Temple's inequality by Wick ordering in two dimensions

(a) A particle in two dimensions has H = −∇² + V with V = x⁴/4 + y⁴/10 − xy²/10 + y² (ħ²/2m = 1). E₀ is its lowest energy. Enclose E₀ from the mean and variance of H in a Gaussian.
(b) As in (a), with V = x⁴/4 + y⁴/10 − xy²/10 + x² + y².
(c) As in (a), with V = x⁴/4 + y⁴/10 − xy²/10 + 4x² + y².

Bounds are rounded outwards (lower ones down, upper ones up), and energy variances are rounded up. Gaps and percentages come from the rounded numbers as printed.

(a) The ground state is unchanged by every reversal of coordinates that keeps V; let E₁ be the next such level. With V₀ = x² + y²,
  V − V₀ = (1/4)(x² − y²/10 − 2)² + (39/400)(y² − 40/39)² + (1/20)(xy − y)² + y²/20 − 43/39
V₀'s first such excited state is the one that grows as x times its Gaussian, at 1 + 1 + 2 = 4, so E₁ ≥ 4 − 43/39 > 14/5 = ρ. If E₁ ≥ ρ, then (H − E₀)(H − ρ) ≥ 0, so a state of mean energy η < ρ and variance σ² gives Temple's bounds η − σ²/(ρ − η) ≤ E₀ ≤ η.

If a Gaussian φ² gives x the variance α, the Wick powers :x²: = x² − α, :x³: = x³ − 3αx and :x⁴: = x⁴ − 6αx² + 3α² are orthogonal, with ⟨(:xⁿ:)²⟩ = n!αⁿ. Mixed powers are their products. In them, the constant term of Hφ/φ is η and the rest gives σ².

Take φ = e^(−x²/2 − y²/2), with variances (1/2, 1/2). Then
  Hφ/φ = x⁴/4 + y⁴/10 − xy²/10 − x² + 2
    = (1/4):x⁴: + (1/10):y⁴: − (1/10):xy²: − (1/4):x²: + (3/10):y²: − (1/20):x: + 141/80
  σ² = (1/4)²(3/2) + (1/10)²(3/2) + (1/10)²(1/4) + (1/4)²(1/2) + (3/10)²(1/2) + (1/20)²(1/2) ≤ 0.189
with 50% of that from :x⁴:. So η = 141/80 and E₀ ≥ 141/80 − 0.189/(14/5 − 141/80) = 52467/33200 > 1.580.

Take φ = e^(−x²/2 − 3y²/5), with variances (1/2, 5/12). Then
  Hφ/φ = x⁴/4 + y⁴/10 − xy²/10 − x² − 11y²/25 + 11/5
    = (1/4):x⁴: + (1/10):y⁴: − (1/10):xy²: − (1/4):x²: − (19/100):y²: − (1/24):x: + 281/160
  σ² = (1/4)²(3/2) + (1/10)²(625/864) + (1/10)²(25/144) + (1/4)²(1/2) + (19/100)²(25/72) + (1/24)²(1/2) ≤ 0.148
with 63% of that from :x⁴:. So η = 281/160 and E₀ ≥ 281/160 − 0.148/(14/5 − 281/160) > 1.614.

So 1.614 ≤ E₀ ≤ 1.757, a gap of 8.3% of the zero-point energy. Numerically (uncertified) E₀ ≈ 1.7323. On the same scale the lower bounds 1.580 and 1.614 miss it by 8.8% and 6.8%, and the upper bounds 1.763 and 1.757 by 1.8% and 1.4%.

(b) With V₀ = 16x²/9 + y²,
  V − V₀ = (1/4)(x² − y²/10 − 14/9)² + (39/400)(y² − 320/351)² + (1/20)(xy − y)² + y²/20 − 2167/3159
V₀'s first such excited state is the one that grows as x times its Gaussian, at 4/3 + 1 + 8/3 = 5, so E₁ ≥ 5 − 2167/3159 > 43/10 = ρ.

Take φ = e^(−3x²/4 − y²/2), with variances (1/3, 1/2). Then
  Hφ/φ = x⁴/4 + y⁴/10 − xy²/10 − 5x²/4 + 5/2
    = (1/4):x⁴: + (1/10):y⁴: − (1/10):xy²: − (3/4):x²: + (3/10):y²: − (1/20):x: + 269/120
  σ² = (1/4)²(8/27) + (1/10)²(3/2) + (1/10)²(1/6) + (3/4)²(2/9) + (3/10)²(1/2) + (1/20)²(1/3) ≤ 0.207
with 60% of that from :x²:. So η = 269/120 and E₀ ≥ 269/120 − 0.207/(43/10 − 269/120) > 2.1410.

Take φ = e^(−5x²/8 − 9y²/16), with variances (2/5, 4/9). Then
  Hφ/φ = x⁴/4 + y⁴/10 − xy²/10 − 9x²/16 − 17y²/64 + 19/8
    = (1/4):x⁴: + (1/10):y⁴: − (1/10):xy²: + (3/80):x²: + (1/960):y²: − (2/45):x: + 23881/10800
  σ² = (1/4)²(384/625) + (1/10)²(2048/2187) + (1/10)²(64/405) + (3/80)²(8/25) + (1/960)²(32/81) + (2/45)²(2/5) ≤ 0.0506
with 76% of that from :x⁴:. So η = 23881/10800 and E₀ ≥ 23881/10800 − 0.0506/(43/10 − 23881/10800) > 2.1869.

So 2.1869 ≤ E₀ ≤ 2.2113, a gap of 1.1% of the zero-point energy. Numerically (uncertified) E₀ ≈ 2.20666. On the same scale the lower bounds 2.1410 and 2.1869 miss it by 3.0% and 0.90%, and the upper bounds 2.2417 and 2.2113 by 1.6% and 0.21%.

(c) With V₀ = 4x² + y²,
  V − V₀ = (1/4)(x² − 1)² + (1/10)(y² − x/2)² + 19x²/40 − 1/4
V₀'s first such excited state is the one that grows as x times its Gaussian, at 2 + 1 + 4 = 7, so E₁ ≥ 7 − 1/4 = 27/4 = ρ.

Take φ = e^(−x² − y²/2), with variances (1/4, 1/2). Then
  Hφ/φ = x⁴/4 + y⁴/10 − xy²/10 + 3
    = (1/4):x⁴: + (1/10):y⁴: − (1/10):xy²: + (3/8):x²: + (3/10):y²: − (1/20):x: + 999/320
  σ² = (1/4)²(3/32) + (1/10)²(3/2) + (1/10)²(1/8) + (3/8)²(1/8) + (3/10)²(1/2) + (1/20)²(1/4) ≤ 0.0854
with 53% of that from :y²:. So η = 999/320 and E₀ ≥ 999/320 − 0.0854/(27/4 − 999/320) > 3.0983.

So 3.0983 ≤ E₀ ≤ 3.1219, a gap of 0.76% of the zero-point energy. Numerically (uncertified) E₀ ≈ 3.10965. On the same scale the lower bound misses it by 0.36%, and the upper by 0.39%.